Consistent marginals for a spin-½ chain with XX and Z terms

Each site n ∈ ℤ has a spin ½, with Pauli matrices Xₙ, Yₙ, Zₙ, and

H = Σₙ [XₙXₙ₊₁ + 0.75 Zₙ].

Bound the ground-state energy per site, e, by requiring a cluster's density matrix to look translation invariant.

Gaps and percentages come from the printed, rounded numbers.

On sites 1…4, sharing each term equally among its copies gives

K = (1/3) (X₁X₂ + X₂X₃ + X₃X₄) + (3/16) (Z₁ + Z₂ + Z₃ + Z₄),

whose translates add up to H. The sectors of K begin at −1.1834 for even parity of the number of steps down from all spins up and −1.137 for odd. So e ≥ −1.1834 (bounds are verified and rounded outwards). Averaged over translations, the true state has the same reduced density matrix (marginal) on sites 1, 2, 3 and on 2, 3, 4, and minimizing ⟨K⟩ under that condition raises the bound to −1.1641. To see what matters, each row below requires one more operator to have the same mean on all its copies in the cluster. Each was picked for its gain and simplicity, from up to 13 tried at that step.

operator | copies' means in the previous optimal density matrix | e ≥ | part of the full gain so far
Zₙ | −0.61, −0.44, −0.44, −0.61 | −1.1674 | 83%
XₙXₙ₊₁ | −0.812, −0.768, −0.812 | −1.1641 | 100%

The multipliers of these conditions add terms that cancel between translates. Rounded, they give the certificate

K′ = 0.26 X₁X₂ + 0.48 X₂X₃ + 0.26 X₃X₄ + 0.06 Z₁ + 0.315 Z₂ + 0.315 Z₃ + 0.06 Z₄.

The sectors of K′ begin at −1.1647 for even parity and −1.145 for odd. So e ≥ −1.1647. The last row's −1.1641 uses the multipliers before rounding, in a separate certificate.

On sites 1…5, equal shares give −1.1741, and equal marginals on 1…4 and on 2…5 give −1.1557.

operator | copies' means in the previous optimal density matrix | e ≥ | part of the full gain so far
Zₙ | −0.62, −0.44, −0.41, −0.44, −0.62 | −1.1596 | 79%
XₙXₙ₊₁ | −0.821, −0.784, −0.784, −0.821 | −1.1557 | 100%

Rounded, the multipliers of these conditions give

K″ = 0.15 X₁X₂ + 0.35 X₂X₃ + 0.35 X₃X₄ + 0.15 X₄X₅ + 0.05 Z₁ + 0.2 Z₂ + 0.25 Z₃ + 0.2 Z₄ + 0.05 Z₅.

The sectors of K″ begin at −1.141 for even parity and −1.1564 for odd. So e ≥ −1.1564. The last row's −1.1557 uses the multipliers before rounding, in a separate certificate.

Matrix-product states of bond dimension χ give e ≤ −1.1464 (χ = 2 to 32). The best product state found has −1.14063, so the correlation energy is about 0.00577. The table's three lower bounds impose no condition, equal means for the terms of H, and equal marginals. The gap from the third to −1.1464 is given relative to the correlation energy.

cluster | states | no condition | terms of H | marginals | gap | time
1, 2 | 4 | −1.25 | −1.25 | −1.25 | 18× | 0.2 s
1, 2, 3 | 8 | −1.202 | −1.185 | −1.185 | 669% | 0.01 s
1…4 | 16 | −1.1834 | −1.1641 | −1.1641 | 307% | 0.01 s
1…5 | 32 | −1.1741 | −1.1557 | −1.1557 | 161% | 0.02 s
1…6 | 64 | −1.169 | −1.1517 | −1.1517 | 92% | 0.03 s
1…7 | 128 | −1.165 | −1.1496 | −1.1496 | 55% | 0.3 s

Hence −1.1496 ≤ e ≤ −1.1464. The lower bound comes from the marginals on sites 1…7, by a separate certificate that is not printed. On sites 1…7, operators outside H add nothing to the digits of −1.1496.

uncertified mean | optimum on 4 spins | on 7 | trial state
XₙXₙ₊₁ | −0.804 | −0.825 | −0.839
Zₙ | −0.480 | −0.433 | −0.409

The optimum has entropy under 0.01 bits on sites 1…4 but 0.83 on 1, 2, 3, a drop that no translation-invariant state can have. On 1…7 the drop is 0.86 bits.

With coefficient g on O = Zₙ, equal marginals within sites 1…6 and freshly optimized trial states with χ ≤ 16 give:

g | e ≥ | e ≤ | product state | gap | ⟨O⟩ at the optimum | in the trial state
0.375 | −1.03559 | −1.03547 | −1.03516 | 39% | −0.193 | −0.191
0.75 | −1.1517 | −1.1464 | −1.14063 | 92% | −0.443 | −0.409
1.125 | −1.374 | −1.361 | −1.316 | 29% | −0.726 | −0.754
1.5 | −1.6762 | −1.6719 | −1.5625 | 3.9% | −0.865 | −0.877
2.25 | −2.36321 | −2.36255 | −2.25000 | 0.59% | −0.947 | −0.949